Relaxation rate of a facilitated spin chain with a softened constraint

In equilibrium the sites of an infinite chain independently hold 0 or 1, with probabilities 1/4 and 3/4. Site i is redrawn at rate 1 if at least one of the sets {i − 1, i + 2} and {i + 1, i + 3} holds only 1's, and at rate 1/10 otherwise. Bound the generator's gap Δ.

All bounds are rounded outwards (lower ones down, upper ones up). The percentage width comes from the printed bounds, as does the percentage after “at least”, which is rounded down.

Minus the generator is H = Σhᵢ, where hᵢ = g(1 − average over site i), and the rate g depends on the context, which is written with a dot for that site. Comparison with independent sites gives Δ ≥ 1/10.

On 2 free sites (in parentheses) between fixed ones, the nonzero blocks of H are
0(00,01,10,11)000 (and 4 more with this spectrum): [[6,−3,−3,0], [−1,4,0,−3], [−1,0,4,−3], [0,−1,−1,2]]/40, eigenvalues 0, 1/10 (×2), 1/5
0(00,01,10,11)010 (and 4 more with this spectrum): [[6,−3,−3,0], [−1,31,0,−30], [−1,0,31,−30], [0,−10,−10,20]]/40, characteristic polynomial x(40x − 31)(40x² − 57x + 8), eigenvalues 0, (57 − √1969)/80, 31/40, (57 + √1969)/80
0(00,01,10,11)101 (and 1 more with this spectrum): [[33,−30,−3,0], [−10,13,0,−3], [−1,0,31,−30], [0,−1,−10,11]]/40, eigenvalues 0, 1/10, 1, 11/10
0(00,01,10,11)111 (and 1 more with this spectrum): [[33,−30,−3,0], [−10,40,0,−30], [−1,0,31,−30], [0,−10,−10,20]]/40, characteristic polynomial x(x − 1)(40x² − 84x + 35), eigenvalues 0, (21 − √91)/20, 1, (21 + √91)/20
1(00,01,10,11)101 (and 1 more with this spectrum): [[6,−3,−3,0], [−1,4,0,−3], [−1,0,4,−3], [0,−1,−1,2]]/4, eigenvalues 0, 1 (×2), 2

On 3 free sites, the slowest blocks of H are
0(000,001,010,011,100,101,110,111)000 (and 1 more with this spectrum): [[9,−3,−3,0,−3,0,0,0], [−1,7,0,−3,0,−3,0,0], [−1,0,7,−3,0,0,−3,0], [0,−1,−1,5,0,0,0,−3], [−1,0,0,0,7,−3,−3,0], [0,−1,0,0,−1,5,0,−3], [0,0,−1,0,−1,0,5,−3], [0,0,0,−1,0,−1,−1,3]]/40, eigenvalues 0, 1/10 (×3), 1/5 (×3), 3/10
0(000,001,010,011,100,101,110,111)010 (and 2 more with this spectrum): [[9,−3,−3,0,−3,0,0,0], [−1,34,0,−30,0,−3,0,0], [−1,0,34,−30,0,0,−3,0], [0,−10,−10,23,0,0,0,−3], [−1,0,0,0,7,−3,−3,0], [0,−1,0,0,−1,32,0,−30], [0,0,−1,0,−1,0,32,−30], [0,0,0,−1,0,−10,−10,21]]/40, characteristic polynomial x(10x − 1)(40x − 31)(8x − 7)(40x² − 57x + 8)(400x² − 650x + 141), eigenvalues 0, 1/10, (57 − √1969)/80, (65 − √1969)/80, 31/40, …

Upper bounds. A test function Σₓe^(ikx)uₓ gives Δ ≤ f/S, its Dirichlet form over its variance, per site. Below, [w] is 1 where the string w occurs and 0 elsewhere. For u = [000] at k = 0, f sums probability × rate × |change|² over one direction of each move that contributes: 00(1→0)00 3/1024 × 1/40 × 9; 00(1→0)01 9/1024 × 1/40 × 4; 00(1→0)100 9/4096 × 1/40 × 1; 00(1→0)101 27/4096 × 1/4 × 1; 00(1→0)110 27/4096 × 1/40 × 1; 00(1→0)111 81/4096 × 1/4 × 1; 10(1→0)00 9/1024 × 1/40 × 4; 10(1→0)01 27/1024 × 1/40 × 1; 1(1→0)00 9/256 × 1/40 × 1. S is the Fourier sum of the covariances at all distances, and both come from unrounded values. The best few distinct bounds from each length of string, with k the best multiple of π/2 or π/3 for each u:
u | mean | covariance at distance 0, 1, … | k | S | f | Δ ≤
[0] | 1/4 | 3/16 | 0 | 3/16 | 0.1552 | 0.828
[00] | 1/16 | 15/256, 3/256 | 0 | 21/256 | 303/5120 | 101/140
[01] | 3/16 | 39/256, −9/256 | π | 57/256 | 0.2097 | 0.942
[000] | 1/64 | 63/4096, 15/4096, 3/4096 | 0 | 99/4096 | 441/40960 | 49/110
[101] | 9/64 | 495/4096, −81/4096, 27/4096 | π | 711/4096 | 153/1024 | 68/79
[0000] | 1/256 | 255/65536, 63/65536, 15/65536, 3/65536 | 0 | 417/65536 | 1041/327680 | 347/695
[00000] | 1/1024 | 0.000976, 0.000243, 0.0000601, 0.0000143, … | 0 | 0.001616 | 0.0009161 | 0.567
[000000] | 1/4096 | 0.000244, 0.0000610, 0.0000152, 3.76×10⁻⁶, … | 0 | 0.0004061 | 0.0002595 | 0.640
Optimizing u on 2, 3, 7, 9 sites (2, 4, 64, 256 parameters, 0.4 s) gives Δ ≤ 0.692, 0.418, 0.353, 0.349 at k = 0.

Lower bounds. Let εₘ be the least nonzero level of m consecutive terms with the worst fixed boundary. Terms more than 3 apart commute, so their products are ≥ 0, and ‖h‖ ≤ 1. Squaring the block and adding its translates, as Knabe did, then gives Δ ≥ (mεₘ − 3²)/(m − 3), which no length below makes positive. More flexibly, a semidefinite program makes Σᵢⱼhᵢhⱼ/(m − |i − j|) − γΣhᵢ/m + Y⊗1 − 1⊗Y ≥ 0 on the block, where Y acts on the excited states of m − 1 terms, within each class of strings that they connect. Over all translates Y cancels and only distant products are missing, so H² ≥ γH and Δ ≥ γ.
m | largest matrix | εₘ ≥ | that boundary | unknowns in Y | γ | seconds
4 | 16 | 1/10 | 0…000 | 448 | 0.230 | 0.2
5 | 32 | 1/10 | 0…000 | 1920 | 0.288 | 2
6 | 64 | 1/10 | 0…000 | 7936 | 0.331 | 79
7 | 128 | 0.099999 | 0…000 | – | not run | 0.1
8 | 256 | 0.099999 | 0…000 | – | not run | 0.6

What mattered at m = 5. Each version of that inequality is limited by a worst block state (uncertified), whose products at distance 0, 1, … add up to about the best γ, in units of its energy. With Y = 0 it has 62, 16, 1, 19, 2% of its energy on successive terms, whereas Y forces equal shares.
version | % of its energy in the leading contexts | products by distance | γ
Y = 0 | 0·111: 48, 1·111: 13, 0·101: 9, 0·011: 8, the rest: 22 | 0.7672, −0.2198, 0.0396, −0.5782, 0.0208 | 0.0296
no products beyond distance 3 | 0·011: 14, 0·110: 13, 1·001: 13, 0·001: 13, the rest: 47 | 0.195, 0.020, 0.019, 0.004 | 0.238
full | 0·011: 14, 0·001: 13, 0·110: 11, 1·001: 10, the rest: 52 | 0.247, −0.007, 0.021, −0.012, 0.039 | 0.288

So 0.331 ≤ Δ ≤ 0.349, a width of 5.2% of the upper bound. The level ε₈ ≤ 0.100001, with ≈0, ≈0, ≈0, ≈0, ≈0, ≈0, 40, 60% of its energy on successive terms (averaged over its degenerate states), lies at least 69% below Δ: the ends put it inside the bulk gap.